Counting the vibrational levels of ¹⁹⁷Au–²⁰Ne

Let ρ = r/(3.8 Å) > 0 be the scaled separation in ¹⁹⁷Au–²⁰Ne, and u = 1/ρ. Without rotation, in cm⁻¹,

H = −B d²/dρ² + V, B = 0.06432, V = −46.1u⁶ − 131.4u⁸ + 142.8u¹⁰.

B belongs to the reduced mass 18.15 daltons. V was fitted to counterpoise-corrected CCSD(T) energies in a diffuse triple-zeta basis from 3.5 to 7.9 Å (rms error 2% of the depth), so its coefficients are not the true long-range constants. The rounded numbers define H, whose continuum starts at 0.

Bound the number N of negative eigenvalues, and the scattering length of this model. All claims are about this model, not about experiment.

Bounds on the scattering length, and figures marked "at least" or "at most", are rounded outwards (lower ones down, upper ones up).

The substitution ψ(ρ) = ρφ(u) turns ⟨H⟩/B into ∫(φ′² + qφ²)du, where bound states have φ(0) = 0, and

q = V/(Bu⁴) ≈ −716.7u² − 2043u⁴ + 2220u⁶.

The long tail is now a finite well, since q ≥ 0 beyond u ≈ 1.09141. Bargmann's bound is the integral of u|q| over that well, about 254.24 + 575.49 − 558.74 = 270.99, so N ≤ 270.

The curve Au¹⁰ − Cu⁶ is solvable at zero energy, by u·exp(−√(A/B)u⁴/4) times Laguerre polynomials, and gains a level each time C/√(AB) passes 5, 13, 21, …. It lies under V for A = 68 and C = 103.9, as 57.8 − 131.4u² + 74.8u⁴ ≥ 0. Then C/√(AB) = 49.68, so N ≤ 6.

By Sturm's oscillation theorem, N is the number of nodes of the solution of φ″ = qφ that decays into the repulsive wall; it need not vanish at u = 0. Enclose q between staircases and integrate from a point beyond which q ≥ 0. The higher staircase, started with φ = 0, raises H and can only lose nodes. The lower one, started with φ′ = 0, can only gain them. On 8 steps of 0.14, with the phase 0.14√(−q) of each step in units of π:

u | q at most | phase | nodes so far | q at least | phase | nodes so far
1.12 to 0.98 | 269 | – | 0 | −606 | 1.10 | 1
0.98 to 0.84 | −605 | 1.10 | 1 | −751 | 1.22 | 2
0.84 to 0.7 | −580 | 1.07 | 2 | −743 | 1.21 | 4
0.7 to 0.56 | −357 | 0.84 | 3 | −581 | 1.07 | 5
0.56 to 0.42 | −177 | 0.59 | 3 | −358 | 0.84 | 5
0.42 to 0.28 | −67 | 0.36 | 4 | −178 | 0.59 | 6
0.28 to 0.14 | −14 | 0.17 | 4 | −68 | 0.37 | 6
0.14 to 0 | 0 | – | 4 | −15 | 0.17 | 7

These staircases give 4 ≤ N ≤ 7. Once the two counts agree, no level crosses zero between the staircases, and the scattering length −3.8φ′(0)/φ(0) Å lies between theirs. Starting from u = 1.3:

steps | N | scattering length (Å) | time
16 | 5 to 6 | no bound | 20 ms
64 | 5 to 6 | no bound | 70 ms
256 | 5 | [−23, −4] | 10 ms
1024 | 5 | [−13.0, −9.0] | 50 ms
4096 | 5 | [−11.36, −10.40] | 200 ms
16384 | 5 | [−11.00, −10.75] | 800 ms

So ¹⁹⁷Au–²⁰Ne has exactly 5 vibrational levels in this model. Bargmann's integral is 54.2 times that, and the solvable curve has 1 too many. The semiclassical count, the integer part of ∫√(−q)du/π + 3/8 = 5.867, is right. Gribakin and Flambaum's estimate of the length is 9.39810(1 − tan 5.3674701π) = −11.855 Å, which is too low by at least 0.85 Å. Some other isotopes, with 16384 steps:

pair | B | semiclassical | N | scattering length (Å)
¹⁹⁷Au–²¹Ne | 0.06154 | 5.99 | 5 | [−281, −246]
¹⁹⁷Au–²²Ne | 0.05902 | 6.11 | 6 | [36.43, 36.80]

Gaps and ratios use the printed bounds unless stated. Intermediate decimals and uncertified values are each rounded from full precision.